Ground-state conditions on ⟨XX + YY⟩ for the spin-1/2 XY model in a field on the stacked deltoidal trihexagonal lattice, J = (1, 1, 1, 1, 1), h = 3.5

Spins 1/2 with Pauli matrices X, Y, Z sit on the infinite stacked deltoidal trihexagonal lattice (identical layers directly above each other). Its 3D cell has six sites (A, B1 to B3, C1, C2), and B1(−1,1,0) is B1 shifted by (−1,1,0) cells. Each cell's 18 bonds form five symmetry classes:
class 1, J₁ = 1: A–B1, A–B1(−1,1,0), A–B2, A–B2(−1,0,0), A–B3, A–B3(0,1,0) (in a layer, making sheets)
class 2, J₂ = 1: B1–C1, B1–C2, B2–C1(0,1,0), B2–C2, B3–C1, B3–C2(−1,0,0) (in a layer, making sheets)
class 3, J₃ = 1: B1–B1(0,0,1), B2–B2(0,0,1), B3–B3(0,0,1) (between layers, making chains)
class 4, J₄ = 1: A–A(0,0,1) (between layers, making chains)
class 5, J₅ = 1: C1–C1(0,0,1), C2–C2(0,0,1) (between layers, making chains)
H = Σ J (XᵢXⱼ + YᵢYⱼ) − h Σ Zᵢ counts each bond once, with h = 3.5. Bound t₅, the mean of ⟨XX + YY⟩ over the class-5 bonds, from both sides, for every periodic state that has the least energy per site, e.

Bounds and ranges are rounded outwards (lower ends down, upper ends up), and a tiny safety margin can shift even round values. Widths and percentages come from the printed numbers.

Let t₁, t₂, t₃, t₄, t₅ be the means of ⟨XX + YY⟩ over each class and m(A), m(B), m(C) those of ⟨Z⟩ over each letter's sites. Then e = t₁ + t₂ + 0.5 t₃ + (1/6)t₄ + (1/3)t₅ − (7/12)m(A) − 1.75 m(B) − (7/6)m(C). Averaged over spin rotations about z, a bond has ⟨XX⟩ = ⟨YY⟩ = t/2. A ground state is stationary, ⟨[H, O]⟩ = 0 for any local O. It is also stable, ⟨P†[H, P]⟩ ≥ 0, as no local operator P can lower its energy (Bratteli–Kishimoto–Robinson). Both conditions are linear in the state, so they survive averaging over symmetries.

Call C1 site 0 and its neighbours B1, B3, B2(0,−1,0), C1(0,0,1), C1(0,0,−1) sites 1 to 5. Then
  [H, X₀]/2i = −3.5 Y₀ − Z₀Y₁ − Z₀Y₂ − Z₀Y₃ − Z₀Y₄ − Z₀Y₅
  [H, Y₀]/2i = 3.5 X₀ + Z₀X₁ + Z₀X₂ + Z₀X₃ + Z₀X₄ + Z₀X₅
For P = aX₀ + ibY₀, stability reads a²(3.5 m(C) − 1.5 t₂ − t₅) + 2ab(−3.5) + b²(3.5 m(C) − 1.5 t₂ − t₅) ≥ 0 for all real a and b. In particular a = ±b gives 7m(C) − 3t₂ − 2t₅ − 7 ≥ 0 and 7m(C) − 3t₂ − 2t₅ + 7 ≥ 0.
Stationarity of Y₀X₁, with equivalent strings merged and A as site 6, C2 as site 8 and B1(0,0,1) as site 9, is
  m(C) − m(B) − 2⟨Y₀Z₁Y₆⟩ − ⟨Y₀Z₁Y₈⟩ − 2⟨Y₀Z₁Y₉⟩ + 2⟨Z₀X₁X₂⟩ + 2⟨Z₀X₁X₄⟩ = 0.

Any state bounds e from above. These repeat a unit along the given cell vectors, perhaps with commuting or disjoint gates on top, so that interval arithmetic can evaluate them on the infinite lattice.
optimized unit | repeated by | e ≤
twelve unentangled spins | (1,0,0) (0,1,0) (0,0,2) | −4.0400
twelve spins with 36 commuting gates exp(−iθSᶻSᶻ), one a bond, in local axes | (1,0,0) (0,1,0) (0,0,2) | −4.1020
one 12-site cluster | (1,0,0) (0,1,0) (0,0,2) | −4.0772
one 12-site cluster joined by three 4-site gates | (1,0,0) (0,1,0) (0,0,2) | −4.0997

The matrix ⟨P†Q⟩ over any list of operators is positive semidefinite in every state. A ground state averaged over symmetries keeps its energy, so entries can be equated under translations and 24 point operations, and many vanish or coincide by spin symmetries and time reversal. Optimizing over the remaining entries, or moments, is a semidefinite program, whose dual certificate is verified in interval arithmetic. Lists are centred on A, B1 and C1, with 1 included, and reach is the sum of an operator's sites' distances from the centre, in bonds. This positivity uses X, Y, Z to reach 2 (105+81+60); H's own bond strings to reach 3 (104+76+56); other Pauli strings on bonds to reach 1 (56+42+35). Stability uses X, Y, Z to reach 1 (27+21+18); bond strings to reach 1 (72+54+45). The equations come from those short products O of two listed operators whose commutator needs no new moment. Each row minimizes and maximizes t₅, and also e where no trial energy is assumed.
row | constraints | moments | equations | t₅ | width, of the possible 4 | e | seconds for t₅
1 | positivity, and e at most the unentangled state's | 714 | 0 | −1.236 to −0.099 | 28% | ≥ −4.2439 | 3
2 | positivity, and e at most the best trial state's | 714 | 0 | −1.182 to −0.195 | 25% | ≥ −4.2439 | 3
3 | positivity and stationarity, with no trial state | 714 | 5 | −1.415 to 1.415 | 71% | −4.2437 to 4.2437 | 2
4 | row 3, and stability for P on one site | 714 | 5 | −1.200 to 0.119 | 33% | −4.2437 to −3.4999 | 3
5 | row 3, and stability for sums of one-site operators | 714 | 5 | −1.049 to 0.106 | 29% | −4.2437 to −3.4999 | 3
6 | row 5, with bond strings in those sums | 1030 | 29 | −0.960 to 0.085 | 26% | −4.2437 to −3.4999 | 5
7 | row 6 without stationarity | 1030 | 0 | −0.983 to 0.087 | 27% | −4.2439 to −3.4999 | 5
8 | row 6, and e at most the best trial state's | 1030 | 29 | −0.960 to −0.284 | 17% | ≥ −4.2437 | 4
9 | row 8 with longer lists | 3084 | 169 | −0.939 to −0.323 | 15% | ≥ −4.2055 | 57

Row 9 takes X, Y, Z to reach 3 (291+219+156) for positivity and X, Y, Z to reach 2 (105+81+60) for stability. The trial energy alone (row 2) leaves a window of 0.987, stability and stationarity alone (row 6) leave 1.045, and together (row 8) they leave 0.676. With no wavefunction at all, the conditions prove e ≤ −3.4999, which is weaker than even the unentangled state.

The rows' certificates aren't printed. Row 9 gives the best lower bound on e, and a trial state the best upper one. So −4.2055 ≤ e ≤ −4.1020, which is 0.0620 to 0.1655 below the unentangled state's −4.0400.
The result is −0.939 ≤ t₅ ≤ −0.323, from row 9. The unentangled state has −0.558, and the best trial state has −0.621. Row 8 also bounds other symmetry-averaged means:
mean | proved range
t₁ | −0.998 to −0.556
t₂ | −0.969 to −0.423
t₃ | −1.047 to −0.462
XX on A–C1 (2 steps apart) | 0.173 to 0.488
XX on A–B1(0,0,1) (2 steps apart) | 0.227 to 0.473
XX on A–C1(0,0,1) (3 steps apart) | −0.525 to −0.153

At other fields, row 6 needs no trial state to give:
h | t₅ | e | width of e's range, relative to its lower end
0.5 | −1.415 to 0.838 | −3.3584 to −0.6349 | 81%
1.5 | −1.391 to 0.672 | −3.5053 to −1.4999 | 57%
2.5 | −1.227 to 0.306 | −3.7999 to −2.4999 | 34%
4.5 | −0.650 to 0.001 | −4.8407 to −4.4999 | 7.0%
5.5 | −0.344 to 0.001 | −5.5921 to −5.4999 | 1.6%
7.5 | −0.001 to 0.001 | −7.5001 to −7.4999 | 0.0027%